Critical couplings of the well e^(−r) (1 + e^(−r))², from Birman–Schwinger traces

In the continuum in three dimensions, H = −∇² − g v(r) (ħ = 1, mass ½), with v(r) = e^(−r) (1 + e^(−r))². Bound states with ℓ = 0 appear at couplings g₁ < g₂ < …. Bound the first two from the sums Tₙ = Σⱼ gⱼ⁻ⁿ, then repeat for v multiplied by e^(−r) and for v multiplied by r.

Bounds are rounded outwards (lower ones down, upper ones up). Percentages come from the printed numbers.

At zero energy the reduced radial function obeys f″ = −g v f. Starting from f(∞) = 1, it is regular when the Jost function D(g) = f(0) vanishes. In f = Σ(−g)ⁿfₙ, with f₀ = 1, each fₙ₊₁ is v fₙ integrated twice from infinity. With D = Σ(−g)ⁿdₙ:

v f₀ = e^(−r) + 2e^(−2r) + e^(−3r)
f₁ = e^(−r) + e^(−2r)/2 + e^(−3r)/9
d₁ = 1 + 1/2 + 1/9 = 29/18 ≈ 1.611111
v f₁ = e^(−2r) + 5e^(−3r)/2 + 19e^(−4r)/9 + 13e^(−5r)/18 + e^(−6r)/9
f₂ = e^(−2r)/4 + 5e^(−3r)/18 + 19e^(−4r)/144 + 13e^(−5r)/450 + e^(−6r)/324
d₂ = 1/4 + 5/18 + 19/144 + 13/450 + 1/324 = 22411/32400 ≈ 0.6916975
v f₂ = e^(−3r)/4 + 7e^(−4r)/9 + 15e^(−5r)/16 + 1027e^(−6r)/1800 + 6247e^(−7r)/32400 + 71e^(−8r)/2025 + e^(−9r)/324
f₃ = e^(−3r)/36 + 7e^(−4r)/144 + 3e^(−5r)/80 + 1027e^(−6r)/64800 + 6247e^(−7r)/1587600 + 71e^(−8r)/129600 + e^(−9r)/26244
d₃ = 1/36 + 7/144 + 3/80 + 1027/64800 + 6247/1587600 + 71/129600 + 1/26244 ≈ 0.1342585
d₄ ≈ 0.01476117, d₅ ≈ 0.001042336, d₆ ≈ 0.00005121619

Decimals are shown rounded, and later steps use unrounded values. D is the determinant Π(1 − g/gⱼ) of a positive kernel, so T₁ = d₁, T₂ = d₁T₁ − 2d₂, and so on by Newton's identities:

T₂ = 841/324 − 22411/16200 = 19639/16200 ≈ 1.212284
T₃ = 569531/291600 − 649919/583200 + 69060193/171460800 = 42573647/34292160 ≈ 1.241498
T₄ ≈ 2.000191 − 0.8385338 + 0.2163053 − 0.05904469 ≈ 1.318918
T₅ ≈ 1.410371, T₆ ≈ 1.510132

Positivity means Tₙ^(−1/n) < g₁ < Tₙ₋₁/Tₙ. By Bonferroni's inequalities, the first zero of D cut off at order n is a lower bound for odd n and an upper one for even n. A validated node count gives 0.93362130 < g₁ < 0.93362131, and brackets give each printed bound's relative error, from the middle of that interval.

n | Tₙ^(−1/n) | Tₙ₋₁/Tₙ | zero at order n
1 | 0.620 (34%) | none | 0.620 (34%)
2 | 0.908 (2.7%) | 1.329 (42%) | none
3 | 0.9304 (0.35%) | 0.977 (4.6%) | 0.918 (1.7%)
4 | 0.93313 (0.053%) | 0.9414 (0.83%) | 0.9348 (0.13%)
5 | 0.933540 (0.0087%) | 0.9352 (0.17%) | 0.933568 (0.0057%)
6 | 0.933607 (0.0015%) | 0.93394 (0.034%) | 0.9336231 (0.00019%)

Four traces also define a 2×2 Ritz problem, (T₁ − gT₂)(T₃ − gT₄) = (T₂ − gT₃)², or g² − 10.76436g + 9.213348 = 0. Its roots G₁ ≈ 0.93757 and G₂ ≈ 9.8268 give g₁ ≤ 0.9376, 2.0 times closer than T₃/T₄, and g₂ ≤ 9.83. Taking G₂⁻⁴ ≈ 0.000107 out of T₄ raises that trace's bound from 0.933137 to g₁ ≥ 0.933156, which removes 3.9% of its error. Taking G₁⁻² ≈ 1.1376 out of T₂ gives g₂ ≥ 3.65, which is 17% below the node count's g₂ ≈ 4.4087.

For v multiplied by e^(−r):
v f₀ = e^(−2r) + 2e^(−3r) + e^(−4r)
f₁ = e^(−2r)/4 + 2e^(−3r)/9 + e^(−4r)/16
d₁ = 1/4 + 2/9 + 1/16 = 77/144 ≈ 0.5347222
v f₁ = e^(−4r)/4 + 13e^(−5r)/18 + 109e^(−6r)/144 + 25e^(−7r)/72 + e^(−8r)/16
f₂ = e^(−4r)/64 + 13e^(−5r)/450 + 109e^(−6r)/5184 + 25e^(−7r)/3528 + e^(−8r)/1024
d₂ = 1/64 + 13/450 + 109/5184 + 25/3528 + 1/1024 = 7478521/101606400 ≈ 0.07360285
d₃ ≈ 0.004543346, d₄ ≈ 0.0001584059
T₂ = 5929/20736 − 7478521/50803200 = 7047529/50803200 ≈ 0.1387221
T₃ = 77522819/1045094400 − 82263731/2090188800 + 72391446293/5311169740800 ≈ 0.04845077
T₄ ≈ 0.02590770 − 0.01021035 + 0.00242943 − 0.00063362 ≈ 0.01749316
Then g² − 33.23731g + 84.12722 = 0, so 2.7497 ≤ g₁ ≤ 2.7604 and, from T₂, 11.5 ≤ g₂ ≤ 30.5.

For v multiplied by r:
v f₀ = r e^(−r) + 2r e^(−2r) + r e^(−3r)
f₁ = (2 + r)e^(−r) + (1/2 + r/2)e^(−2r) + (2/27 + r/9)e^(−3r)
d₁ = 2 + 1/2 + 2/27 = 139/54 ≈ 2.574074
v f₁ = (2r + r²)e^(−2r) + (9r/2 + 5r²/2)e^(−3r) + (83r/27 + 19r²/9)e^(−4r) + (35r/54 + 13r²/18)e^(−5r) + (2r/27 + r²/9)e^(−6r)
f₂ = (7/8 + r + r²/4)e^(−2r) + (14/27 + 47r/54 + 5r²/18)e^(−3r) + (503/3456 + 35r/108 + 19r²/144)e^(−4r) + (292/16875 + 331r/6750 + 13r²/450)e^(−5r) + (7/5832 + r/243 + r²/324)e^(−6r)
d₂ = 7/8 + 14/27 + 503/3456 + 292/16875 + 7/5832 = 90837277/58320000 ≈ 1.557566
d₃ ≈ 0.4087860, d₄ ≈ 0.05956160
T₂ = 19321/2916 − 90837277/29160000 = 11374747/3240000 ≈ 3.510724
T₃ ≈ 9.0368646 − 4.0092915 + 1.2263581 ≈ 6.253931
T₄ ≈ 16.09808 − 5.468187 + 1.052246 − 0.2382464 ≈ 11.44389
Then g² − 7.045714g + 3.543609 = 0, so 0.54370 ≤ g₁ ≤ 0.5452 and, from T₂, 2.62 ≤ g₂ ≤ 6.51.

In these two cases node counts give g₁ ≈ 2.7508 and 0.54383, and g₂ ≈ 13.856 and 3.0848, so g₂/g₁ goes from 4.72 to 5.04 and 5.67. Bargmann's 1/T₁ now falls short of g₁ by 32% and 29%, and T₂^(−1/2) by 2.4% and 1.9%.